Exactly solvable pieces for the mixed-spin (1/2, 5/2) Heisenberg model on the pendant-spin square lattice, J = (1, 1)

Spins 1/2 (A sites) and 5/2 (B sites) sit on the infinite square lattice with one extra site hanging from every site. Its 2D cell has two sites (A, B), and A(1,0) is A shifted by (1,0) cells. Each cell's three bonds form two symmetry classes:
class 1, J₁ = 1: A–A(1,0), A–A(0,1) (making a connected net)
class 2, J₂ = 1: A–B (to the pendant sites, making dimers)
H = Σ J Sᵢ·Sⱼ counts each bond once, with ħ = 1. Bound the ground-state energy per site, e.

Decimal bounds are rounded outwards (lower ones down, upper ones up). Gaps and percentages come from the printed numbers.

Let cₖ be the mean of ⟨S·S⟩ over class k. The classes have 1 and 1/2 bonds per site, so e = c₁ + (1/2)c₂. An operator inequality on a small piece, averaged over its symmetry copies, constrains c₁ and c₂ in any state. Minimizing e under such constraints gives a lower bound. A piece's sites are numbered as listed, and a sum of spins shares its letter with its quantum number.

Single bonds allow −3/4 ≤ c₁ ≤ 1/4 for spins 1/2 and 1/2 and −7/4 ≤ c₂ ≤ 5/4 for spins 1/2 and 5/2, so e ≥ −13/8, with the optimum c = (−3/4, −7/4).

Stars.
(a) On the three-arm star {A, A(1,0), A(−1,0), B}, K = S₂+S₃+S₄ and T = S₁+K give S₁·K = (1/2)T(T+1) − (1/2)K(K+1) − 3/8, with minimum −9/4 at (K, T) = (7/2, 3) (next −7/4 at (5/2, 2), then −5/4 at (3/2, 1)). Its bonds 1–2, 1–3 (class 1) and 1–4 (class 2) give 2c₁ + c₂ ≥ −9/4, which the last optimum's −13/4 violates.
By (a), e = (1/2)(2c₁ + c₂) ≥ −9/8, now at c = (−1/4, −7/4).

Complete multipartite pieces.
(b) On the square {A, A(1,1), A(1,0), A(0,1)} (opposite corners first), K = S₁+S₂, L = S₃+S₄ and T = K+L give K·L = (1/2)T(T+1) − (1/2)L(L+1) − (1/2)K(K+1), with minimum −2 at (K, L, T) = (1, 1, 0) (next −1 at (1, 1, 1)). Its four bonds of class 1 give 4c₁ ≥ −2, which the last optimum's −1 satisfies.
They gain nothing, as c = (−1/4, −7/4) still satisfies the one inequality kept for these pieces.

Trial states give upper bounds.
Put B down and A up, reversing with each step along the first or second axis. Then 2 of 2 and 1 of 1 bonds are antiparallel, so c = (−1/4, −5/4) and e ≤ −7/8 = −0.875.
On each antiparallel bond, with i up and j down, now apply exp(−2iθ SˣᵢSʸⱼ), and write s = sin θ, u = cos θ. These gates commute, and a partner of spin S shortens a site's mean spin by u^(2S). Summing 2S over a site's partners gives m = 9 (A) and 1 (B). With g = uᵐ⁻¹, a gated bond's ⟨S·S⟩ is multiplied by gᵢgⱼ + s(gᵢ + gⱼ):
  c₁ = −(1/4)u¹⁶ − (1/2)su⁸
  c₂ = −(5/4)u⁸ − (5/4)s − (5/4)su⁸
At s = 0.18, c ≈ (−0.2710, −1.5179) and e ≤ −1.0299.
Or isolate the bond {A, B}, repeated in every cell. Rotation-averaged ground states make all other bonds vanish. So e ≤ (−7/4)/2 = −7/8 = −0.875.

Each row keeps the pieces above it, except in the last column. Gaps run from the exact fractions above to the −1.0299 of the gated state, relative to its magnitude.
pieces added | inequalities kept for these pieces (the strongest for each left side) | e ≥ | gap | e ≥ from these and single bonds
single bonds | 4 | −1.6250 | 58% | −1.6250
stars | 5 | −1.1250 | 9.2% | −1.1250
complete multipartite pieces | 1 | −1.1250 | 9.2% | −1.3750
The last column also rests on:
  for complete multipartite pieces, e = (1/2)c₂ + (1/4)(4c₁) ≥ −7/8 − 1/2 = −11/8
Of the inequalities kept in all rows together, four aren't printed above, as no bound in the table needs them.

So −1.1250 ≤ e ≤ −1.0299. With e ≤ −1.0299, the inequalities above force −0.500 ≤ c₁ ≤ −0.154; c₂ ≤ −1.059.

Varying J₂ alone also uses:
  4c₁ ≥ −3/2, from equal weights on the four-arm star {A, A(1,0), A(−1,0), A(0,1), A(0,−1)}
  4c₁ + c₂ ≥ −11/4, from equal weights on the five-arm star {A, A(1,0), A(−1,0), A(0,1), A(0,−1), B}
The bound is then a broken line:
J₂ | optimal c | e ≥
0 to 1/2 | (−3/8, −5/4) | −3/8 − (5/8)J₂
1/2 to 2 | (−1/4, −7/4) | −1/4 − (7/8)J₂